Frustrating spins 1 on a heptagonal bipyramid

All 9 sites have spin s = 1. H = Σ J Sᵢ·Sⱼ over 21 bonds:
J = 2 on 1–2, 1–7, 5–6, 6–7
J = 1 on 2–8, 2–9, 3–8, 3–9, 4–8, 4–9, 5–8, 5–9, 7–8, 7–9
J = x on 1–8, 1–9, 2–3, 3–4, 4–5, 6–8, 6–9
As x rises from 0, bound the first point x* at which the ground state's total spin changes.

Bounds are rounded outwards (lower ones down, upper ones up), and the intercepts and slopes of the states' lines are rounded up. Percentages come from the printed bounds.

Write H = A + xB. For x ≤ 0, Lieb–Mattis applies to the sublattices {1,6,8,9} and {2,3,4,5,7}, of spins 4×1 = 4 and 5×1 = 5, so S = 1. Let E be the lowest energy with S = 1, and F that of the other 9 sectors. Certified diagonalization (0.5 s) gives, at x = 0:
S | multiplets | energy ≥ | slope ⟨B⟩ ≤
0 | 232 | −20.995 | 3.556
1 | 603 | −22.861 | 6.358
2 | 750 | −21.313 | 6.255
3 | 672 | −18.875 | 6.233
4 | 468 | −15.470 | 6.309
The 5 sectors left out have energy ≥ −11.046.

Split B into solvable pieces, with S(…) summing spins:
  S(1,6)·S(8,9) ≥ −2×(2 + 1) = −6
  0.5 S₃·S(2,4) ≥ −0.5×1×(2 + 1) = −1.5; likewise S₄·S(3,5)
  0.5 S₂·S₃ ≥ −0.5×1×(1 + 1) = −1; likewise S₄·S₅
Pairs in several pieces get their full J: 2×0.5 = 1 on 2–3, 3–4 (and pairs equivalent by symmetry). So B ≥ −6 − 2×1.5 − 2×1 = −11. By Weyl, F ≥ −21.313 − 11x while E's state at x = 0 gives E ≤ −22.86 + 6.358x, so x* ≥ 1.547/17.358 ≥ 0.0891.

E and F are concave, so they lie above their chords and below their states' lines ⟨A⟩ + x⟨B⟩. The spin holds while one of E's lines is under F's chords, and has changed once one of F's lines is under E's chords. A coarse scan first finds the spin changed at x = 1, so start there.
x = 1: E ≥ −17.99 with line −18.674 + 0.685x, and F ≥ −18.519 (S = 0) with line −18.518 + 0.001x.
  −22.86 + 6.358x minus F's chord is −1.547 at 0 and 2.017 at 1, so x* ≥ 1×1.547/3.564 ≥ 0.43.
  −18.518 + 0.001x minus E's chord is 4.343 at 0 and −0.527 at 1, so x* ≤ 1×4.343/4.87 ≤ 0.90.
x = 0.7: E ≥ −18.84 with line −21.959 + 4.458x, and F ≥ −18.908 (S = 0) with line −20.429 + 2.175x.
  −21.959 + 4.458x minus F's chord is −0.646 at 0 and 0.0696 at 0.7, so x* ≥ 0.7×0.646/0.7156 ≥ 0.631.
  −20.429 + 2.175x minus E's chord is 2.432 at 0 and −0.0665 at 0.7, so x* ≤ 0.7×2.432/2.4985 ≤ 0.682.
x = 0.65: E ≥ −19.072 with line −22.188 + 4.796x, and F ≥ −19.021 (S = 0) with line −20.55 + 2.355x.
  [0, 0.65] is safe: at worst, at 0.65, −19.070 < −19.021.
  −22.188 + 4.796x minus F's chord is −0.0496 at 0.65 and 0.0772 at 0.7, so x* ≥ 0.65 + 0.05×0.0496/0.1268 ≥ 0.6695.
  −20.429 + 2.175x minus E's chord is 0.05675 at 0.65 and −0.0665 at 0.7, so x* ≤ 0.65 + 0.05×0.05675/0.12325 ≤ 0.6731.
x = 0.675: E ≥ −18.9534 with line −22.0816 + 4.6347x, and F ≥ −18.9626 (S = 0) with line −20.4935 + 2.2681x.
  −22.0816 + 4.6347x minus F's chord is −0.048045 at 0.65 and 0.0094225 at 0.675, so x* ≥ 0.65 + 0.025×0.048045/0.0574675 ≥ 0.6709.
  −20.4935 + 2.2681x minus E's chord is 0.052765 at 0.65 and −0.0091325 at 0.675, so x* ≤ 0.65 + 0.025×0.052765/0.0618975 ≤ 0.6714.

So 0.6709 ≤ x* ≤ 0.6714. The width is 0.075% of the lower end, and Weyl's bound reached 13% of that end. To first order in x, S = 0 would cross at (−20.995 + 22.861)/(6.358 − 3.556) ≈ 0.666. Classical spins start to cant near 0.605. Further diagonalization finds a ground state with S = 0 at x = 0.673, 1 and 1.5; S = 1 at x = 2, 3, 5 and 10.